# Bounds from the two-particle reduced Hamiltonian: 8 electrons in 6 orbitals of [H₂N···H···OCH₃]⁻ with H1 1.71 Å from N and 1.01 Å from O

The reacting complex [H₂N···H···OCH₃]⁻, with H1 1.71 Å from N and 1.01 Å from O, in a straight line. Bond lengths in Å: O–C 1.41. We keep 8 electrons in 6 localized RHF/cc-pVDZ orbitals, and freeze the other 20. Filled in the mean field: 1 = σ(H1–O), 2 = σ(O–C), 3 = sp(N), 4 = p(O). Empty: 5 = σ*(O–C), 6 = σ*(H1–O). Only the repulsion integrals that round to at least 20 millihartree in size are kept, and the mean field of the others is included in h.

H = Σ h_pq E_pq + ½ Σ (pq|rs) (E_pq E_rs − δ_qr E_ps), where E_pq = a†_p↑ a_q↑ + a†_p↓ a_q↓. It is defined by these rounded integrals, in units of 10 millihartree, with h_pq = h_qp and (pq|rs) = (qp|rs) = (rs|pq). Any others are zero.
h11 = −446, h22 = −417, h33 = −238, h44 = −388, h55 = −291, h66 = −283, h12 = −32, h13 = 3, h15 = −7, h16 = 50, h25 = −71, h26 = 4, h36 = −17, h56 = 2
(11|11) = 88, (11|22) = 56, (11|33) = 27, (11|44) = 66, (11|55) = 51, (11|66) = 67, (22|22) = 80, (22|33) = 20, (22|44) = 62, (22|55) = 69, (22|66) = 43, (33|33) = 71, (33|44) = 21, (33|55) = 19, (33|66) = 38, (44|44) = 75, (44|55) = 56, (44|66) = 50, (55|55) = 67, (55|66) = 40, (66|66) = 65
(12|12) = 3, (14|14) = 6, (15|15) = 3, (16|16) = 15, (24|24) = 5, (25|25) = 18, (26|26) = 2, (36|36) = 4, (45|45) = 3, (46|46) = 2
(11|12) = 3, (11|13) = −2, (11|16) = −11, (11|25) = 16, (11|26) = −2, (11|36) = 6, (22|12) = 4, (22|13) = −2, (22|15) = 4, (22|16) = −12, (22|25) = 8, (22|36) = 4, (33|16) = 5, (33|25) = 2, (33|36) = −9, (44|12) = 2, (44|13) = −2, (44|16) = −15, (44|25) = 17, (44|36) = 4, (44|56) = 2, (55|12) = 2, (55|13) = −2, (55|15) = 3, (55|16) = −11, (55|25) = 4, (55|36) = 3, (55|56) = 2, (66|25) = 11, (66|26) = −2, (66|36) = 4
(12|15) = 3, (12|26) = −2, (12|56) = −2, (13|16) = 2, (14|24) = 3, (14|46) = −3, (15|56) = −2, (16|25) = −6, (24|45) = 3

Proved bounds are rounded outwards, and the gaps between them come from the printed numbers. Means, estimates and other approximate numbers below are rounded one at a time, so a list of them can miss its exact total in the last digit, and one that shows as zero may just be small. The bounds and gains that are used to compare choices come from unrounded coefficients, so a proof with rounded ones can differ from them. Choices that are combined are tuned again together, so their gains do not simply add.

The aim is to bound the lowest energy E of 8 electrons from below, with a proof that diagonalizes only a two-particle matrix.

## A trial state

H is small enough to diagonalize numerically, so we use the ground state and its energy to choose a short trial state, allowing up to nine configurations and 36 determinants in all. For an upper bound, mix these configurations, where |↑↓2220⟩ means a†_1↑ a†_2↓ a†_3↑ a†_3↓ a†_4↑ a†_4↓ a†_5↑ a†_5↓ acting on the vacuum, and so on:
φ1 = |222200⟩
φ2 = |202220⟩
φ3 = |022202⟩
φ4 = |↑↑22↓↓⟩ − |↑↓22↑↓⟩ − |↓↑22↓↑⟩ + |↓↓22↑↑⟩
φ5 = |220202⟩
φ6 = |222020⟩
φ7 = |↑↓2220⟩ − |↓↑2220⟩
The determinant |222200⟩ has the energy −2·446 − 2·417 − 2·238 − 2·388 + 88 + 80 + 71 + 75 + 4·56 + 4·27 + 4·66 + 4·20 + 4·62 + 4·21 − 2·3 − 2·6 − 2·5 = −1684. By the Slater–Condon rules, the lower triangle of ⟨φi|H + 1684|φj⟩ is
φ1: 0
φ2: 18, 195
φ3: 15, 0, 233
φ4: −24, −20, −20, 944
φ5: 4, 0, 0, 0, 234
φ6: 3, 5, 0, 0, 0, 126
φ7: 0, −48, 0, −16, 0, −6, 390
Take ψ = 50 φ1 − 5 φ2 − 3 φ3 + φ4 − φ5 − φ6 − φ7. Then ⟨ψ|H + 1684|ψ⟩ = −8024 and ⟨ψ|ψ⟩ = 2542, so E ≤ −1684 − 8024/2542 ≤ −1687.15.

## Putting every pair in the lowest pair state

Each of N particles belongs to N − 1 pairs, so H is the sum over all pairs of M/(N − 1), where M = h(1) + h(2) + (N − 1) v(1, 2) is Coleman's reduced Hamiltonian for two particles, and v is the repulsion. If M's lowest eigenvalue is m, then M − m is a sum of projectors on pair states, each of which contributes the square of an operator that removes a pair. There are N(N − 1)/2 pairs, so E ≥ N m/2.

Write s12 for the singlet pair state of orbitals 1 and 2, t12 for their triplets, and so on. The diagonal of M is 2 h_pp + (N − 1)(pp|pp) for s_pp, and h_pp + h_qq + (N − 1)((pp|qq) ± (pq|pq)) for s_pq and t_pq. All eigenvalues below include the off-diagonal elements too, and were bounded in exact arithmetic.

With N = 8 electrons, the diagonal is
s11 −276, s12 −450, s13 −495, s14 −330, s15 −359, s16 −155, s22 −274, s23 −515, s24 −336, s25 −99, s26 −385, s33 21, s34 −479, s35 −396, s36 −227, s44 −251, s45 −266, s46 −307, s55 −113, s56 −294, s66 −111
t12 −492, t13 −495, t14 −414, t15 −401, t16 −365, t23 −515, t24 −406, t25 −351, t26 −413, t34 −479, t35 −396, t36 −283, t45 −308, t46 −335, t56 −294
Its lowest singlet and triplet eigenvalues are at least −565.84 and −565.77, so E ≥ −4·565.84 = −2263.36.

The same can be done with the 4 holes. The completely filled state has the energy −1062. Holes repel each other as electrons do, and their one-particle matrix is minus the Fock matrix of that state, h′_pq = −h_pq − Σ_r (2 (pq|rr) − (pr|rq)):
h′11 = −149, h′22 = −135, h′33 = −79, h′44 = −181, h′55 = −222, h′66 = −235, h′12 = 20, h′13 = 11, h′15 = −4, h′16 = 20, h′25 = −27, h′26 = 2, h′36 = −10, h′56 = −8

With N = 4 holes, the diagonal is
s11 −34, s12 −107, s13 −147, s14 −114, s15 −209, s16 −138, s22 −30, s23 −154, s24 −115, s25 −96, s26 −235, s33 55, s34 −197, s35 −244, s36 −188, s44 −137, s45 −226, s46 −260, s55 −243, s56 −337, s66 −275
t12 −125, t13 −147, t14 −150, t15 −227, t16 −228, t23 −154, t24 −145, t25 −204, t26 −247, t34 −197, t35 −244, t36 −212, t45 −244, t46 −272, t56 −337
Its lowest singlet and triplet eigenvalues are at least −342.99 and −339.29, so E ≥ −1062 − 2·342.99 = −1747.98.

Holes do better, so go on with holes. The bound is still about 60.8 below the upper bound.

## Limits on how the pairs can be distributed

From now on let s12 and t12 also stand for the mean numbers of hole pairs in those states, and n1 for the mean number of holes in orbital 1. Counting pairs gives 3 n1 = 2 s11 + Σ_q (s1q + t1q), over q ≠ 1. The bound lets all 6 pairs sit in one state, which fermions can't do. None of these quantities can be negative:
- 3 − Σ s, summed over all singlet states, which is half the excess of the total spin squared over its least value.
- 1 − n_p + s_pp, 2 − n_p − n_q + 2 s_pq and 6 − 3 n_p − 3 n_q + 2 t_pq, from squaring the operators that add a pair of holes (the D condition).
- n_p − 2 s_pp, n_p + s_pq − t_pq and 3 n_p − 3 s_pq − t_pq, from squaring the operators that flip a spin in p, or move a particle from p to q without or with a spin matrix (the G condition).
Subtracting any positive multiples of them from H only lowers it, and changes only the diagonal of M and a constant. Subtracting x s_pq or x t_pq lowers that element by 3x, and subtracting x n_p lowers each element by x for each of its particles in p.

Optimizing all 103 quantities together shows that they could raise the bound to about −1706.98 (computed, not proved), and we look for a short proof that comes close to that. We add a few quantities at a time, and stop when the rest would close little of the gap to the upper bound.

## Round 1

The bound so far would be reached by about these numbers of pairs, after sharing out any under 0.1 among the rest:
s56 = 5.78, s66 = 0.22
They imply n ≈ (0.00, 0.00, 0.00, 0.00, 1.93, 2.07), against (0.01, 0.02, 0.00, 0.00, 1.98, 1.99) in ψ. That puts more than two holes in orbital 6. By itself a quantity can help only if it is negative for these numbers, and it can be used most heavily if it is nearly zero in ψ. Each table has a selection of the quantities not yet subtracted. Of those that are clearly negative, it has up to seven that are most negative compared with their effect on M, and any with Σ s. Of those that are clearly positive, it has the one that is smallest in ψ. The last column is what each quantity would add alone, with the best multiples (computed, not proved).

| quantity | for these numbers | in ψ | gain |
| --- | --- | --- | --- |
| 3 − Σ s | −3.00 | 0.00 | 3.7 |
| 1 − n5 + s55 | −0.93 | 0.01 | 29.1 |
| 1 − n6 + s66 | −0.85 | 0.00 | 11.2 |
| 6 − 3 n1 − 3 n6 + 2 t16 | −0.22 | 0.00 | 1.8 |
| 2 − n5 − n6 + 2 s56 | 9.56 | 0.00 | 0.0 |
| 6 − 3 n5 − 3 n6 + 2 t56 | −6.00 | 0.00 | 3.7 |
| 3 n5 − 3 s56 − t56 | −11.56 | 0.03 | 7.4 |
| 3 n6 − 3 s56 − t56 | −11.12 | 0.07 | 7.4 |

Optimizing these together, and leaving out those that add little, leads us to subtract
33.1(1 − n5 + s55) + 2(3 n5 − 3 s56 − t56)

This leaves the constant 33.1 to pay, and the diagonal of M becomes
s11 −34, s12 −107, s13 −147, s14 −114, s15 −181.9, s16 −138, s22 −30, s23 −154, s24 −115, s25 −68.9, s26 −235, s33 55, s34 −197, s35 −216.9, s36 −188, s44 −137, s45 −198.9, s46 −260, s55 −288.1, s56 −291.9, s66 −275
t12 −125, t13 −147, t14 −150, t15 −199.9, t16 −228, t23 −154, t24 −145, t25 −176.9, t26 −247, t34 −197, t35 −216.9, t36 −212, t45 −216.9, t46 −272, t56 −303.9
Its lowest singlet and triplet eigenvalues are at least −306.73 and −306.71, so E ≥ −1062 − 2·306.73 − 33.1 = −1708.56.

## Where the slack is

As we saw, all the quantities together give about −1706.98. They only change the diagonal of M. The full D, Q and G conditions, whose squares also mix different orbitals, would give about −1687.47 with the same limit on the spin (both computed, not proved).

The lower bound is at most 21.41 below the upper bound. Evaluating each nonnegative part in ψ shows where that slack lies.

| part | slack |
| --- | --- |
| 33.1(1 − n5 + s55) | 0.36 |
| 2(3 n5 − 3 s56 − t56) | 0.05 |
| the pairs above the lowest eigenvalue of M | 20.99 |
| rounding of the total and of the rows above | 0.01 |

## Result

So −1708.56 ≤ E ≤ −1687.15 is proved for this Hamiltonian. The window is 21.41 wide (about 214 millihartree). Diagonalizing in floating point gives E ≈ −1687.38, which isn't part of the proof.

# The same method for 8 electrons in 6 orbitals of [H₂N···H···OCH₃]⁻ with H1 2.30 Å from N and 0.97 Å from O

The reacting complex [H₂N···H···OCH₃]⁻, with H1 2.30 Å from N and 0.97 Å from O, in a straight line. Bond lengths in Å: O–C 1.41. We keep 8 electrons in 6 localized RHF/cc-pVDZ orbitals, and freeze the other 20. Filled in the mean field: 1 = σ(H1–O), 2 = σ(O–C), 3 = sp(N), 4 = p(O). Empty: 5 = σ*(O–C), 6 = σ*(H1–O). Only the repulsion integrals that round to at least 20 millihartree in size are kept, and the mean field of the others is included in h.

H = Σ h_pq E_pq + ½ Σ (pq|rs) (E_pq E_rs − δ_qr E_ps), where E_pq = a†_p↑ a_q↑ + a†_p↓ a_q↓. It is defined by these rounded integrals, in units of 10 millihartree, with h_pq = h_qp and (pq|rs) = (qp|rs) = (rs|pq). Any others are zero.
h11 = −439, h22 = −416, h33 = −205, h44 = −386, h55 = −285, h66 = −286, h12 = −32, h13 = −2, h15 = −7, h16 = 56, h25 = −68, h26 = 4, h36 = −11, h56 = 2
(11|11) = 87, (11|22) = 56, (11|33) = 21, (11|44) = 66, (11|55) = 50, (11|66) = 69, (22|22) = 81, (22|33) = 16, (22|44) = 63, (22|55) = 69, (22|66) = 45, (33|33) = 71, (33|44) = 17, (33|55) = 16, (33|66) = 27, (44|44) = 75, (44|55) = 55, (44|66) = 52, (55|55) = 66, (55|66) = 41, (66|66) = 65
(12|12) = 3, (14|14) = 6, (15|15) = 2, (16|16) = 16, (24|24) = 5, (25|25) = 18, (26|26) = 2, (45|45) = 3, (46|46) = 2
(11|12) = 3, (11|16) = −10, (11|25) = 15, (11|26) = −2, (11|36) = 3, (22|12) = 4, (22|15) = 4, (22|16) = −13, (22|25) = 9, (22|36) = 2, (33|16) = 3, (33|36) = −6, (44|12) = 2, (44|16) = −16, (44|25) = 17, (44|36) = 3, (44|56) = 2, (55|12) = 2, (55|15) = 3, (55|16) = −11, (55|25) = 3, (55|36) = 2, (55|56) = 2, (66|25) = 11, (66|26) = −2, (66|36) = 3
(12|15) = 2, (12|26) = −2, (12|56) = −2, (14|24) = 3, (14|46) = −3, (15|56) = −2, (16|25) = −7, (24|45) = 3

The aim is to bound the lowest energy E of 8 electrons from below, with a proof that diagonalizes only a two-particle matrix.

## A trial state

H is small enough to diagonalize numerically, so we use the ground state and its energy to choose a short trial state, allowing up to nine configurations and 36 determinants in all. For an upper bound, mix these configurations, where |↑2220↓⟩ means a†_1↑ a†_2↑ a†_2↓ a†_3↑ a†_3↓ a†_4↑ a†_4↓ a†_6↓ acting on the vacuum, and so on:
φ1 = |222200⟩
φ2 = |202220⟩
φ3 = |022202⟩
φ4 = |↑↑22↓↓⟩ − |↑↓22↑↓⟩ − |↓↑22↓↑⟩ + |↓↓22↑↑⟩
φ5 = |↑2220↓⟩ − |↓2220↑⟩
φ6 = |222020⟩
φ7 = |↑↓2220⟩ − |↓↑2220⟩
The determinant |222200⟩ has the energy −2·439 − 2·416 − 2·205 − 2·386 + 87 + 81 + 71 + 75 + 4·56 + 4·21 + 4·66 + 4·16 + 4·63 + 4·17 − 2·3 − 2·6 − 2·5 = −1650. By the Slater–Condon rules, the lower triangle of ⟨φi|H + 1650|φj⟩ is
φ1: 0
φ2: 18, 197
φ3: 16, 0, 218
φ4: −28, −24, −24, 930
φ5: −2, 0, 18, −12, 236
φ6: 3, 5, 0, 0, 0, 131
φ7: 0, −48, 0, −16, 0, −6, 398
Take ψ = 100 φ1 − 9 φ2 − 7 φ3 + 3 φ4 + φ5 − 2 φ6 − φ7. Then ⟨ψ|H + 1650|ψ⟩ = −35665 and ⟨ψ|ψ⟩ = 10174, so E ≤ −1650 − 35665/10174 ≤ −1653.50.

## Putting every pair in the lowest pair state

All eigenvalues below include the off-diagonal elements too, and were bounded in exact arithmetic.

With N = 8 electrons, the diagonal is
s11 −269, s12 −442, s13 −497, s14 −321, s15 −360, s16 −130, s22 −265, s23 −509, s24 −326, s25 −92, s26 −373, s33 87, s34 −472, s35 −378, s36 −302, s44 −247, s45 −265, s46 −294, s55 −108, s56 −284, s66 −117
t12 −484, t13 −497, t14 −405, t15 −388, t16 −354, t23 −509, t24 −396, t25 −344, t26 −401, t34 −472, t35 −378, t36 −302, t45 −307, t46 −322, t56 −284
Its lowest singlet and triplet eigenvalues are at least −564.05 and −563.86, so E ≥ −4·564.05 = −2256.2.

The same can be done with the 4 holes. The completely filled state has the energy −1051. Holes repel each other as electrons do, and their one-particle matrix is minus the Fock matrix of that state, h′_pq = −h_pq − Σ_r (2 (pq|rr) − (pr|rq)):
h′11 = −145, h′22 = −135, h′33 = −60, h′44 = −179, h′55 = −220, h′66 = −227, h′12 = 20, h′13 = 2, h′15 = −4, h′16 = 21, h′25 = −25, h′26 = 2, h′36 = −6, h′56 = −8

With N = 4 holes, the diagonal is
s11 −29, s12 −103, s13 −142, s14 −108, s15 −209, s16 −117, s22 −27, s23 −147, s24 −110, s25 −94, s26 −221, s33 93, s34 −188, s35 −232, s36 −206, s44 −133, s45 −225, s46 −244, s55 −242, s56 −324, s66 −259
t12 −121, t13 −142, t14 −144, t15 −221, t16 −213, t23 −147, t24 −140, t25 −202, t26 −233, t34 −188, t35 −232, t36 −206, t45 −243, t46 −256, t56 −324
Its lowest singlet and triplet eigenvalues are at least −330.49 and −326.99, so E ≥ −1051 − 2·330.49 = −1711.98.

Holes do better, so go on with holes. The bound is still about 58.5 below the upper bound.

## Limits on how the pairs can be distributed

From now on let s12 and t12 also stand for the mean numbers of hole pairs in those states, and n1 for the mean number of holes in orbital 1. Counting pairs gives 3 n1 = 2 s11 + Σ_q (s1q + t1q), over q ≠ 1. None of these quantities can be negative:
- 3 − Σ s, summed over all singlet states, which is half the excess of the total spin squared over its least value.
- 1 − n_p + s_pp, 2 − n_p − n_q + 2 s_pq and 6 − 3 n_p − 3 n_q + 2 t_pq, from squaring the operators that add a pair of holes (the D condition).
- n_p − 2 s_pp, n_p + s_pq − t_pq and 3 n_p − 3 s_pq − t_pq, from squaring the operators that flip a spin in p, or move a particle from p to q without or with a spin matrix (the G condition).
Subtracting x s_pq or x t_pq lowers that element by 3x, and subtracting x n_p lowers each element by x for each of its particles in p.

Optimizing all 103 quantities together shows that they could raise the bound to about −1674.32 (computed, not proved), and we look for a short proof that comes close to that.

## Round 1

The bound so far would be reached by about these numbers of pairs, after sharing out any under 0.1 among the rest:
s56 = 5.8, s66 = 0.2
They imply n ≈ (0.00, 0.00, 0.00, 0.00, 1.93, 2.07), against (0.01, 0.02, 0.00, 0.00, 1.98, 1.99) in ψ. That puts more than two holes in orbital 6. The last column is what each quantity would add alone, with the best multiples (computed, not proved).

| quantity | for these numbers | in ψ | gain |
| --- | --- | --- | --- |
| 3 − Σ s | −3.00 | 0.00 | 3.5 |
| 1 − n5 + s55 | −0.93 | 0.01 | 26.7 |
| 1 − n6 + s66 | −0.87 | 0.00 | 12.1 |
| 6 − 3 n1 − 3 n6 + 2 t16 | −0.20 | 0.00 | 1.4 |
| 2 − n5 − n6 + 2 s56 | 9.60 | 0.00 | 0.0 |
| 6 − 3 n5 − 3 n6 + 2 t56 | −6.00 | 0.01 | 3.5 |
| 3 n5 − 3 s56 − t56 | −11.60 | 0.03 | 7.0 |
| 3 n6 − 3 s56 − t56 | −11.20 | 0.06 | 7.0 |

Optimizing these together, and leaving out those that add little, leads us to subtract
20.7(1 − n5 + s55) + 9.7(1 − n6 + s66) + 2.4(3 n5 − 3 s56 − t56)

This leaves the constant 30.4 to pay, and the diagonal of M becomes
s11 −29, s12 −103, s13 −142, s14 −108, s15 −195.5, s16 −107.3, s22 −27, s23 −147, s24 −110, s25 −80.5, s26 −211.3, s33 93, s34 −188, s35 −218.5, s36 −196.3, s44 −133, s45 −211.5, s46 −234.3, s55 −277.1, s56 −279.2, s66 −268.7
t12 −121, t13 −142, t14 −144, t15 −207.5, t16 −203.3, t23 −147, t24 −140, t25 −188.5, t26 −223.3, t34 −188, t35 −218.5, t36 −196.3, t45 −229.5, t46 −246.3, t56 −293.6
Its lowest singlet and triplet eigenvalues are at least −297.08 and −297.11, so E ≥ −1051 − 2·297.11 − 30.4 = −1675.62.

## Where the slack is

As we saw, all the quantities together give about −1674.32. They only change the diagonal of M. The full D, Q and G conditions, whose squares also mix different orbitals, would give about −1653.77 with the same limit on the spin (both computed, not proved).

The lower bound is at most 22.12 below the upper bound.

| part | slack |
| --- | --- |
| 20.7(1 − n5 + s55) | 0.18 |
| 9.7(1 − n6 + s66) | 0.05 |
| 2.4(3 n5 − 3 s56 − t56) | 0.08 |
| the pairs above the lowest eigenvalue of M | 21.81 |

## Result

So −1675.62 ≤ E ≤ −1653.50 is proved for this Hamiltonian. The window is 22.12 wide (about 221 millihartree). Diagonalizing in floating point gives E ≈ −1653.69, which isn't part of the proof.

# The same method for 6 electrons in 5 orbitals of the triplet [C]=C=N with its C1–C2 bond stretched to 2.55 Å

The triplet C₂HN (SMILES [C]=C=N, with its heavy atoms numbered from the left), with its C1–C2 bond stretched from 1.30 to 2.55 Å. It lies in the xy plane. We keep 6 electrons in 5 delocalized ROHF/cc-pVDZ orbitals of the triplet, named by their main parts, and freeze the other 14. Filled in the mean field: 1 = sp(C2) + s(C1), 2 = sp(C2) − s(C1). Half filled: 3 = p(C1), 4 = pz(C1). Empty: 5 = p′(C1).

H = Σ h_pq E_pq + ½ Σ (pq|rs) (E_pq E_rs − δ_qr E_ps), where E_pq = a†_p↑ a_q↑ + a†_p↓ a_q↓. It is defined by these rounded integrals, in units of 5 millihartree, with h_pq = h_qp and (pq|rs) = (qp|rs) = (rs|pq). Any others are zero.
h11 = −536, h22 = −440, h33 = −470, h44 = −470, h55 = −484, h12 = 31, h15 = −25, h25 = −9
(11|11) = 100, (11|22) = 66, (11|33) = 102, (11|44) = 102, (11|55) = 106, (22|22) = 108, (22|33) = 56, (22|44) = 56, (22|55) = 63, (33|33) = 114, (33|44) = 103, (33|55) = 106, (44|44) = 114, (44|55) = 106, (55|55) = 122
(12|12) = 18, (13|13) = 20, (14|14) = 20, (15|15) = 20, (23|23) = 3, (24|24) = 3, (25|25) = 7, (34|34) = 6, (35|35) = 6, (45|45) = 6
(11|12) = −16, (11|15) = 5, (11|25) = 5, (22|12) = 20, (22|15) = 2, (22|25) = −13, (33|12) = −22, (33|15) = 4, (33|25) = 7, (44|12) = −22, (44|15) = 4, (44|25) = 7, (55|12) = −20, (55|15) = 6, (55|25) = 8
(12|15) = 3, (12|25) = −9, (13|23) = −8, (13|35) = 1, (14|24) = −8, (14|45) = 1, (15|25) = −7, (23|35) = 1, (24|45) = 1

The aim is to bound the lowest energy E of 6 electrons from below, with a proof that diagonalizes only a two-particle matrix.

## A trial state

H is small enough to diagonalize numerically, so we use the ground state and its energy to choose a short trial state, allowing up to nine configurations and 36 determinants in all. For an upper bound, mix these configurations, where |22↑↑0⟩ means a†_1↑ a†_1↓ a†_2↑ a†_2↓ a†_3↑ a†_4↑ acting on the vacuum, and so on:
φ1 = |22↑↑0⟩
φ2 = |02↑↑2⟩
φ3 = |↑↓↑↑2⟩ − |↓↑↑↑2⟩
φ4 = |20↑↑2⟩
The determinant |22↑↑0⟩ has the energy −2·536 − 2·440 − 470 − 470 + 100 + 108 + 4·66 + 2·102 + 2·102 + 2·56 + 2·56 + 103 − 2·18 − 20 − 20 − 3 − 3 − 6 = −1773. By the Slater–Condon rules, the lower triangle of ⟨φi|H + 1773|φj⟩ is
φ1: 0
φ2: 20, 180
φ3: 14, −36, 416
φ4: 7, 18, −108, 276
Take ψ = 20 φ1 − 2 φ2 − φ3 − φ4. Then ⟨ψ|H + 1773|ψ⟩ = −1316 and ⟨ψ|ψ⟩ = 407, so E ≤ −1773 − 1316/407 ≤ −1776.23.

## Putting every pair in the lowest pair state

All eigenvalues below include the off-diagonal elements too, and were bounded in exact arithmetic.

With N = 6 electrons, the diagonal is
s11 −572, s12 −556, s13 −396, s14 −396, s15 −390, s22 −340, s23 −615, s24 −615, s25 −574, s33 −370, s34 −395, s35 −394, s44 −370, s45 −394, s55 −358
t12 −736, t13 −596, t14 −596, t15 −590, t23 −645, t24 −645, t25 −644, t34 −455, t35 −454, t45 −454
Its lowest singlet and triplet eigenvalues are at least −750.36 and −745.45, so E ≥ −3·750.36 = −2251.08.

The same can be done with the 4 holes. The completely filled state has the energy −996. Holes repel each other as electrons do, and their one-particle matrix is minus the Fock matrix of that state, h′_pq = −h_pq − Σ_r (2 (pq|rr) − (pr|rq)):
h′11 = −238, h′22 = −119, h′33 = −343, h′44 = −343, h′55 = −361, h′12 = 70, h′15 = −13, h′25 = −19

With N = 4 holes, the diagonal is
s11 −176, s12 −105, s13 −215, s14 −215, s15 −221, s22 86, s23 −285, s24 −285, s25 −270, s33 −344, s34 −359, s35 −368, s44 −344, s45 −368, s55 −356
t12 −213, t13 −335, t14 −335, t15 −341, t23 −303, t24 −303, t25 −312, t34 −395, t35 −404, t45 −404
Its lowest singlet and triplet eigenvalues are at least −389.03 and −404.24, so E ≥ −996 − 2·404.24 = −1804.48.

Holes do better, so go on with holes. The bound is still about 28.3 below the upper bound.

## Limits on how the pairs can be distributed

From now on let s12 and t12 also stand for the mean numbers of hole pairs in those states, and n1 for the mean number of holes in orbital 1. Counting pairs gives 3 n1 = 2 s11 + Σ_q (s1q + t1q), over q ≠ 1. None of these quantities can be negative:
- 3 − Σ s, summed over all singlet states, which is half the excess of the total spin squared over its least value.
- 1 − n_p + s_pp, 2 − n_p − n_q + 2 s_pq and 6 − 3 n_p − 3 n_q + 2 t_pq, from squaring the operators that add a pair of holes (the D condition).
- n_p − 2 s_pp, n_p + s_pq − t_pq and 3 n_p − 3 s_pq − t_pq, from squaring the operators that flip a spin in p, or move a particle from p to q without or with a spin matrix (the G condition).
Subtracting x s_pq or x t_pq lowers that element by 3x, and subtracting x n_p lowers each element by x for each of its particles in p.

Optimizing all 71 quantities together shows that they could raise the bound to about −1781.99 (computed, not proved), and we look for a short proof that comes close to that.

## Round 1

The bound so far would be reached by about these numbers of pairs, after sharing out any under 0.1 among the rest:
t35 = 3, t45 = 3
They imply n ≈ (0.00, 0.00, 1.00, 1.00, 2.00), against (0.02, 0.01, 1.00, 1.00, 1.97) in ψ. The last column is what each quantity would add alone, with the best multiples (computed, not proved).

| quantity | for these numbers | in ψ | gain |
| --- | --- | --- | --- |
| 1 − n5 + s55 | −1.00 | 0.02 | 9.2 |
| n5 − 2 s55 | 2.00 | 0.00 | 0.0 |
| 2 − n3 − n5 + 2 s35 | −1.00 | 0.02 | 0.0 |
| n3 + s35 − t35 | −2.00 | 0.02 | 0.0 |
| n5 + s35 − t35 | −1.00 | 0.98 | 0.0 |
| 2 − n4 − n5 + 2 s45 | −1.00 | 0.02 | 0.0 |
| n4 + s45 − t45 | −2.00 | 0.02 | 0.0 |
| n5 + s45 − t45 | −1.00 | 0.98 | 0.0 |

Optimizing these together, and leaving out those that add little, leads us to subtract
3.3(1 − n5 + s55) + 6(2 − n3 − n5 + 2 s35) + 6(2 − n4 − n5 + 2 s45)

This leaves the constant 27.3 to pay, and the diagonal of M becomes
s11 −176, s12 −105, s13 −209, s14 −209, s15 −205.7, s22 86, s23 −279, s24 −279, s25 −254.7, s33 −332, s34 −347, s35 −382.7, s44 −332, s45 −382.7, s55 −335.3
t12 −213, t13 −329, t14 −329, t15 −325.7, t23 −297, t24 −297, t25 −296.7, t34 −383, t35 −382.7, t45 −382.7
Its lowest singlet and triplet eigenvalues are at least −383 and −383.02, so E ≥ −996 − 2·383.02 − 27.3 = −1789.34.

## Round 2

The bound so far would be reached by about these numbers of pairs, after sharing out any under 0.1 among the rest:
s35 = 0.25, s45 = 0.25, t34 = 2.99, t35 = 1.26, t45 = 1.25
They imply n ≈ (0.00, 0.00, 1.50, 1.50, 1.00).

| quantity | for these numbers | in ψ | gain |
| --- | --- | --- | --- |
| 1 − n3 + s33 | −0.50 | 0.00 | 0.0 |
| 1 − n4 + s44 | −0.50 | 0.00 | 0.0 |
| n5 − 2 s55 | 1.00 | 0.00 | 0.0 |
| 2 − n3 − n4 + 2 s34 | −1.00 | 0.00 | 3.5 |
| n3 + s34 − t34 | −1.49 | 0.00 | 1.7 |
| n4 + s34 − t34 | −1.49 | 0.00 | 1.7 |

Optimizing these together with the ones subtracted earlier, and leaving out those that add little, leads us to subtract, in all,
6.8(1 − n5 + s55) + 3.6(2 − n3 − n4 + 2 s34) + 6(2 − n3 − n5 + 2 s35) + 6(2 − n4 − n5 + 2 s45)

This leaves the constant 38 to pay, and the diagonal of M becomes
s11 −176, s12 −105, s13 −205.4, s14 −205.4, s15 −202.2, s22 86, s23 −275.4, s24 −275.4, s25 −251.2, s33 −324.8, s34 −361.4, s35 −375.6, s44 −324.8, s45 −375.6, s55 −338.8
t12 −213, t13 −325.4, t14 −325.4, t15 −322.2, t23 −293.4, t24 −293.4, t25 −293.2, t34 −375.8, t35 −375.6, t45 −375.6
Its lowest singlet and triplet eigenvalues are at least −375.93 and −375.94, so E ≥ −996 − 2·375.94 − 38 = −1785.88.

## Round 3

The bound so far would be reached by about these numbers of pairs, after sharing out any under 0.1 among the rest:
s11 = 0.29, s12 = 0.14, s33 = 0.22, s35 = 0.35, s44 = 0.21, s45 = 0.35, s55 = 0.69, t34 = 0.73, t35 = 1.51, t45 = 1.51
They imply n ≈ (0.24, 0.05, 1.01, 1.00, 1.70).

| quantity | for these numbers | in ψ | gain |
| --- | --- | --- | --- |
| n1 − 2 s11 | −0.34 | 0.00 | 2.4 |
| 1 − n3 + s33 | 0.21 | 0.00 | 0.0 |
| 3 n2 − 3 s12 − t12 | −0.28 | 0.01 | 1.9 |
| n3 + s35 − t35 | −0.15 | 0.02 | 0.0 |
| n4 + s45 − t45 | −0.16 | 0.02 | 0.0 |

Optimizing these together with the ones subtracted earlier, and leaving out those that add little, leads us to subtract, in all,
11.4(n1 − 2 s11) + 9.5(1 − n5 + s55) + 6(2 − n3 − n4 + 2 s34) + 6(2 − n3 − n5 + 2 s35) + 6(2 − n4 − n5 + 2 s45)

This leaves the constant 45.5 to pay, and the diagonal of M becomes
s11 −130.4, s12 −116.4, s13 −214.4, s14 −214.4, s15 −210.9, s22 86, s23 −273, s24 −273, s25 −248.5, s33 −320, s34 −371, s35 −370.5, s44 −320, s45 −370.5, s55 −341.5
t12 −224.4, t13 −334.4, t14 −334.4, t15 −330.9, t23 −291, t24 −291, t25 −290.5, t34 −371, t35 −370.5, t45 −370.5
Its lowest singlet and triplet eigenvalues are at least −371 and −371.01, so E ≥ −996 − 2·371.01 − 45.5 = −1783.52.

## Round 4

The bound so far would be reached by about these numbers of pairs, after sharing out any under 0.1 among the rest:
s34 = 0.45, s35 = 0.27, s45 = 0.27, t34 = 2.36, t35 = 1.33, t45 = 1.32
They imply n ≈ (0.00, 0.00, 1.47, 1.47, 1.06).

| quantity | for these numbers | in ψ | gain |
| --- | --- | --- | --- |
| 1 − n3 + s33 | −0.47 | 0.00 | 0.0 |
| 1 − n4 + s44 | −0.47 | 0.00 | 0.0 |
| n5 − 2 s55 | 1.06 | 0.00 | 0.0 |
| n3 + s34 − t34 | −0.44 | 0.00 | 0.0 |
| n4 + s34 − t34 | −0.44 | 0.00 | 0.0 |

Optimizing these together with the ones subtracted earlier, and leaving out those that add little, leads us to subtract, in all,
21.6(n1 − 2 s11) + 0.9(1 − n3 + s33) + 0.9(1 − n4 + s44) + 10.7(1 − n5 + s55) + 6(2 − n3 − n4 + 2 s34) + 6.1(2 − n3 − n5 + 2 s35) + 6.1(2 − n4 − n5 + 2 s45)

This leaves the constant 48.9 to pay, and the diagonal of M becomes
s11 −89.6, s12 −126.6, s13 −223.6, s14 −223.6, s15 −219.7, s22 86, s23 −272, s24 −272, s25 −247.1, s33 −320.7, s34 −369, s35 −368.7, s44 −320.7, s45 −368.7, s55 −342.3
t12 −234.6, t13 −343.6, t14 −343.6, t15 −339.7, t23 −290, t24 −290, t25 −289.1, t34 −369, t35 −368.1, t45 −368.1
Its lowest singlet and triplet eigenvalues are at least −369.03 and −369, so E ≥ −996 − 2·369.03 − 48.9 = −1782.96.

## Round 5

The bound so far would be reached by about these numbers of pairs, after sharing out any under 0.1 among the rest:
s35 = 0.42, s45 = 0.42, s55 = 0.79, t34 = 1.15, t35 = 1.61, t45 = 1.61
They imply n ≈ (0.00, 0.00, 1.06, 1.06, 1.88).

| quantity | for these numbers | in ψ | gain |
| --- | --- | --- | --- |
| n5 − 2 s55 | 0.30 | 0.00 | 0.0 |
| n3 + s34 − t34 | −0.09 | 0.00 | 0.0 |
| n4 + s34 − t34 | −0.09 | 0.00 | 0.0 |
| n3 + s35 − t35 | −0.13 | 0.02 | 0.0 |
| n4 + s45 − t45 | −0.13 | 0.02 | 0.0 |

Optimizing these together with the ones subtracted earlier would add only about 0.28, so we stop short of what all the quantities together give.

## Where the slack is

As we saw, all the quantities together give about −1781.99. They only change the diagonal of M. The full D, Q and G conditions, whose squares also mix different orbitals, would give about −1778.16 with the same limit on the spin (both computed, not proved).

The lower bound is at most 6.73 below the upper bound.

| part | slack |
| --- | --- |
| 21.6(n1 − 2 s11) | 0.11 |
| 0.9(1 − n3 + s33) | 0.00 |
| 0.9(1 − n4 + s44) | 0.00 |
| 10.7(1 − n5 + s55) | 0.18 |
| 6(2 − n3 − n4 + 2 s34) | 0.00 |
| 6.1(2 − n3 − n5 + 2 s35) | 0.10 |
| 6.1(2 − n4 − n5 + 2 s45) | 0.10 |
| the pairs above the lowest eigenvalue of M | 6.23 |
| rounding of the total and of the rows above | 0.01 |

## Result

So −1782.96 ≤ E ≤ −1776.23 is proved for this Hamiltonian. The window is 6.73 wide (about 34 millihartree). Diagonalizing in floating point gives E ≈ −1776.48, which isn't part of the proof.